Two strictly correlated electrons in a dome-shaped dot

In the continuous plane, two electrons have a density ρ ∝ (1 − r²/4)^(3/2) for r < 2. Pairs at distance d repel with w = 1/d. V is the least mean repulsion of any plan, a joint distribution of the two positions with density ρ.

Bounds on the repulsion are rounded outwards (lower ones down, upper ones up). Gaps come from the printed numbers.

The distance is at most r₁ + r₂, with equality on opposite sides of the centre. Its mean is therefore at most ∫rρ ≈ 1.963, and as w is falling and convex, V ≥ w(∫rρ) ≥ 0.509. Placing the second electron at −r₁ gives V ≤ ∫ρ/(4r) ≤ 0.737. Convexity also makes it best to match small radii with large ones, since swapping partners brings two distances closer together whenever one pair has both larger radii. With N(r) the mean number within r, the optimal plan has N(r₁) = t and N(r₂) = 2 − t, for t uniform in (0, 1). The two radii meet at r = 0.984.

To bound its energy, cut t into K equal slices. Since w is convex, a pair's mean repulsion in a slice is at least w at its mean distance (Jensen), and at most the chord of w there, drawn across all distances that the positions' ranges allow (w at the least, if they are unbounded). For K = 5, with the chords from unrounded radii:
t | inner radius | outer radius | mean distance | repulsion ≥ | ≤
0 to 0.2 | 0 to 0.406 | 1.55 to 2.00 | 0.2691 + 1.689 | 0.5106 | 0.5356
0.2 to 0.4 | 0.406 to 0.584 | 1.38 to 1.55 | 0.49966 + 1.4606 | 0.5101 | 0.5143
0.4 to 0.6 | 0.584 to 0.729 | 1.24 to 1.38 | 0.65855 + 1.3056 | 0.5091 | 0.5119
0.6 to 0.8 | 0.729 to 0.860 | 1.11 to 1.24 | 0.79531 + 1.1715 | 0.5084 | 0.5107
0.8 to 1 | 0.860 to 0.984 | 0.984 to 1.11 | 0.922237 + 1.04587 | 0.5081 | 0.5102

Averaging over the slices, with the last upper bound standing for V in gap/V:
K | V ≥ | V ≤ | gap/V | time
1 | 0.509 | 0.683 | 34% | <0.01 s
2 | 0.509 | 0.551 | 8.2% | <0.01 s
5 | 0.50926 | 0.51654 | 1.4% | <0.01 s
20 | 0.50929 | 0.50986 | 0.11% | 0.03 s
100 | 0.5092980 | 0.5093268 | 0.0057% | 0.1 s
500 | 0.50929808 | 0.50929968 | 0.00031% | 0.7 s

The dual certificate is the Kantorovich potential u, with u′(r) = w′(r + f), where f is the partner's radius, and u(∞) = 0. Then u(r₁) + u(r₂) − w(d) is greatest on the plan, where it equals 1.019, so V = ∫ρu − 1.019. Uncertified values:
r | N(r) | f | w(r + f) | u(r) | u(f)
0.09 | 0.010 | 1.875 | 0.509 | 0.996 | 0.532
0.2 | 0.050 | 1.757 | 0.511 | 0.967 | 0.563
0.35 | 0.150 | 1.607 | 0.511 | 0.928 | 0.602
0.5 | 0.298 | 1.46 | 0.510 | 0.889 | 0.640
0.62 | 0.446 | 1.343 | 0.509 | 0.858 | 0.670
0.73 | 0.601 | 1.236 | 0.509 | 0.829 | 0.698
0.83 | 0.753 | 1.14 | 0.508 | 0.803 | 0.724
0.92 | 0.896 | 1.05 | 0.508 | 0.780 | 0.747
1 | 1.026 | 0.968 | 0.508 | 0.759 | 0.767
1.2 | 1.345 | 0.766 | 0.509 | 0.708 | 0.820
1.4 | 1.629 | 0.562 | 0.510 | 0.656 | 0.873
1.6 | 1.844 | 0.357 | 0.511 | 0.604 | 0.926